Spectral gap of a quantum graph with 13 vertices and 16 wires

The wires are AB, AD, BC, DG, GH, GJ, HK, IJ, IK, KM of length 1; AC, BE, CF, DL, HI, HJ of length 2. The Hamiltonian is −d²/dx², with ψ continuous and outgoing slopes that add up to zero at each vertex, so λ₁ = 0. Bound the gap λ₂. How far does it rise when two vertices are merged?

Bounds are rounded outwards (lower ones down, upper ones up). Percentages and ratios come from the printed bounds.

Cutting AD, BE, CF, DG, DL or KM disconnects the graph, so rearrangement compares it only with an interval of the same length 22 (Nicaise): λ₂ ≥ π²/484 ≥ 0.0203.

From above, take ψ linear on each wire, with A = 5, B = 7, C = 8, D = 1, E = 8, F = 9, G = −4, H = −6, I = −7, J = −6, K = −7, L = 1, M = −7.

wire | ℓ | ∫ψ′² | ∫ψ | ∫ψ²
AB | 1 | 4 | 6 | 109/3
AC | 2 | 9/2 | 13 | 86
AD | 1 | 16 | 3 | 31/3
BC | 1 | 1 | 15/2 | 169/3
BE | 2 | 1/2 | 15 | 338/3
CF | 2 | 1/2 | 17 | 434/3
DG | 1 | 25 | −3/2 | 13/3
DL | 2 | 0 | 2 | 2
GH | 1 | 4 | −5 | 76/3
GJ | 1 | 4 | −5 | 76/3
HI | 2 | 1/2 | −13 | 254/3
HJ | 2 | 0 | −12 | 72
HK | 1 | 1 | −13/2 | 127/3
IJ | 1 | 1 | −13/2 | 127/3
IK | 1 | 0 | −7 | 49
KM | 1 | 0 | −7 | 49
all | 22 | 62 | 0 | 2528/3

Its mean is zero, so λ₂ ≤ 62/(2528/3) = 93/1264 ≤ 0.07358.

On all such functions, ∫ψ′² − 0.072∫ψ² has the diagonal (2.404, 2.404, 1.88, 2.404, 0.452, 0.452, 2.928, 2.856, 2.404, 2.404, 2.928, 0.452, 0.976) and the off-diagonals −1.012 for ℓ = 1 and −0.524 for ℓ = 2. Of its pivots 2.40, 1.98, 0.998, 1.65, 0.161, −0.145, 3.11, 2.53, 2.30, 1.17, 1.06, 0.494, 0.0065, one is negative, so these functions' gap exceeds 0.072. The rest of a general ψ vanishes at the vertices, adds its energy without a cross term, and costs at least π²/4. By Cauchy–Schwarz, 1/λ₂ ≤ 1/0.072 + 4/π², so λ₂ ≥ 0.06995. Dividing the wires into equal elements, the same two arguments give:

length | nodes | lower | upper | width/upper | time
1 | 19 | 0.07110 | 0.07162 | 0.73% | 2 ms
1/2 | 41 | 0.07117 | 0.07131 | 0.20% | 4 ms
1/4 | 85 | 0.071190 | 0.071223 | 0.046% | 8 ms
1/8 | 173 | 0.0711947 | 0.0712028 | 0.011% | 20 ms

On a wire of length ℓ, a solution of energy k² is fixed by its end values, which allows an exact count. The number of levels below k² is Σ⌊kℓ/π⌋ plus the number of negative Gaussian pivots of the vertex matrix with diagonal Σ cot kℓ and off-diagonals −1/sin kℓ.

Here every kℓ is below π, so only the pivots count.

k | pivots, A to M | count
0.26682 | 9.01, 7.41, 3.73, 6.18, 0.600, −0.566, 11.6, 9.46, 8.60, 4.37, 3.95, 1.83, 0.00020 | 1
0.26683 | 9.01, 7.41, 3.73, 6.18, 0.600, −0.567, 11.6, 9.46, 8.60, 4.37, 3.95, 1.83, −0.00013 | 2

The count alone gives 0.0711929 ≤ λ₂ ≤ 0.0711983, and its lower bound is 3.5 times the first one. The elements' best lower bound is sharper, so in all 0.0711947 ≤ λ₂ ≤ 0.0711983.

Merging is one constraint, so the new gap lies between λ₂ and λ₃. The same count gives λ₃ ≤ 0.3194, and is repeated for eight of the 78 pairs, starting where the trial ψ differs most.

merged | trial ψ at its vertices | new λ₂ ≥ | new λ₂ ≤ | change of midpoint
F with I | 9, −7 | 0.17535 | 0.17536 | +146%
B with I | 7, −7 | 0.29576 | 0.29578 | +315%
A with K | 5, −7 | 0.19975 | 0.19976 | +181%
D with M | 1, −7 | 0.097989 | 0.097990 | +38%
H with L | −6, 1 | 0.085902 | 0.085903 | +21%
G with I | −4, −7 | 0.080570 | 0.080571 | +13%
H with I | −6, −7 | 0.071720 | 0.071721 | +0.74%
K with M | −7, −7 | 0.071269 | 0.071270 | +0.10%

Among these, the largest rise is 315%, for B with I.